Bazley's bounds for two electrons on a sphere

Two electrons on the surface of a sphere in ℝ³ have H = −½(∇₁² + ∇₂²) + V, with V = 8/r along the chord r, for unit radius. For a radius of 8 bohr the energy is E/64 hartree. E is the lowest level of symmetry ³P°, whose states are functions of r times z₁ − z₂.

Bounds are rounded outwards (lower ones down, upper ones up). Gaps come from the printed numbers.

Write the state as f(r) times the free state with orbital momenta 0 and 1. On f, H = 1 + K + V, and means ⟨…⟩ have the weight r³ on [0, 2]. Here Krᵏ = ¼k(k + 4) rᵏ − k(k + 2) rᵏ⁻², so Kr² = −8 + 3r² and Kr⁴ = −24r² + 8r⁴. ⟨Krᵏ⟩ = 0 and ⟨r⟩ = 8/5 give ⟨r⁻¹⟩ = 2/3, ⟨r²⟩ = 8/3, ⟨r³⟩ = 32/7, ⟨r⁴⟩ = 8, ⟨r⁵⟩ = 128/9, ⟨r⁶⟩ = 128/5, ⟨r⁷⟩ = 512/11, ⟨r⁸⟩ = 256/3 and ⟨r⁹⟩ = 2048/13.

K has eigenfunctions f₀ = 1, f₁ = 1 − (3/8)r² and f₂ = 1 − r² + (5/24)r⁴, at 0, 3 and 8, and ⟨f₁²⟩ = ⟨1 − (3/4)r² + (9/64)r⁴⟩ = 1 − 2 + 9/8 = 1/8 and ⟨f₂²⟩ = ⟨1 − 2r² + (17/12)r⁴ − (5/12)r⁶ + (25/576)r⁸⟩ = 1 − 16/3 + 34/3 − 32/3 + 100/27 = 1/27. If P projects on the first n, Schwarz's inequality gives Bazley's V ≥ P(PV⁻¹P)⁻¹P. K plus this smaller operator is an n × n matrix with all other levels untouched, so its levels are lower bounds. V⁻¹ = r/8 needs
⟨f₀|r|f₀⟩ = ⟨r⟩ = 8/5
⟨f₀|r|f₁⟩ = ⟨r − (3/8)r³⟩ = 8/5 − 12/7 = −4/35
⟨f₁|r|f₁⟩ = ⟨r − (3/4)r³ + (9/64)r⁵⟩ = 8/5 − 24/7 + 2 = 6/35
⟨f₀|r|f₂⟩ = ⟨r − r³ + (5/24)r⁵⟩ = 8/5 − 32/7 + 80/27 = −8/945
⟨f₁|r|f₂⟩ = ⟨r − (11/8)r³ + (7/12)r⁵ − (5/64)r⁷⟩ = 8/5 − 44/7 + 224/27 − 40/11 = −268/10395
⟨f₂|r|f₂⟩ = ⟨r − 2r³ + (17/12)r⁵ − (5/12)r⁷ + (25/576)r⁹⟩ = 8/5 − 64/7 + 544/27 − 640/33 + 800/117 = 6616/135135.
Normalized, V⁻¹ ≈ [[0.2000, −0.04041, −0.005499], [−0.04041, 0.1714, −0.04736], [−0.005499, −0.04736, 0.1652]], which is inverted before rounding.
n = 1 gives the level 8/(8/5) ≈ 5.000, but f₁ stays at 3, so only E − 1 ≥ 3.
For n = 2, inverting and adding K gives [[5.250, 1.237], [1.237, 9.125]], with lowest eigenvalue 7.1875 − √(1.9375² + 1.237²) ≈ 4.889 < 8, so E − 1 ≥ 4.888.
For n = 3, inverting and adding K gives [[5.301, 1.410, 0.581], [1.410, 9.710, 1.970], [0.581, 1.970, 14.636]], with lowest eigenvalue 4.889 < 15, so E − 1 ≥ 4.888.

From above, ⟨1/r − (3/8)r⟩ = 2/3 − 3/5 = 1/15 and ⟨1/r − (3/4)r + (9/64)r³⟩ = 2/3 − 6/5 + 9/14 = 23/210 give the Ritz matrix [[5.333, 1.508], [1.508, 10.010]], with lowest eigenvalue 7.6715 − √(2.3385² + 1.508²) ≈ 4.889. Here are the bounds on E − 1, with gaps relative to V's shift of this level, about 4.89.
n | lower | upper | gap
1 | 3.000 | 5.334 | 48%
2 | 4.88855 | 4.88894 | 0.0080%
4 | 4.88861 | 4.88880 | 0.0039%
8 | 4.888704 | 4.888728 | 0.00049%
16 | 4.8887200 | 4.8887228 | 5.7×10⁻⁵%
32 | 4.88872211 | 4.88872245 | 7.0×10⁻⁶%
Even functions miss the cusp f′(0)/f(0) = 8/3. Inner projections and Rayleigh–Ritz on 4 powers of r, odd ones included (10 ms), give 4.888722409 ≤ E − 1 ≤ 4.888722427. Altogether 5.888722409 ≤ E ≤ 5.888722427.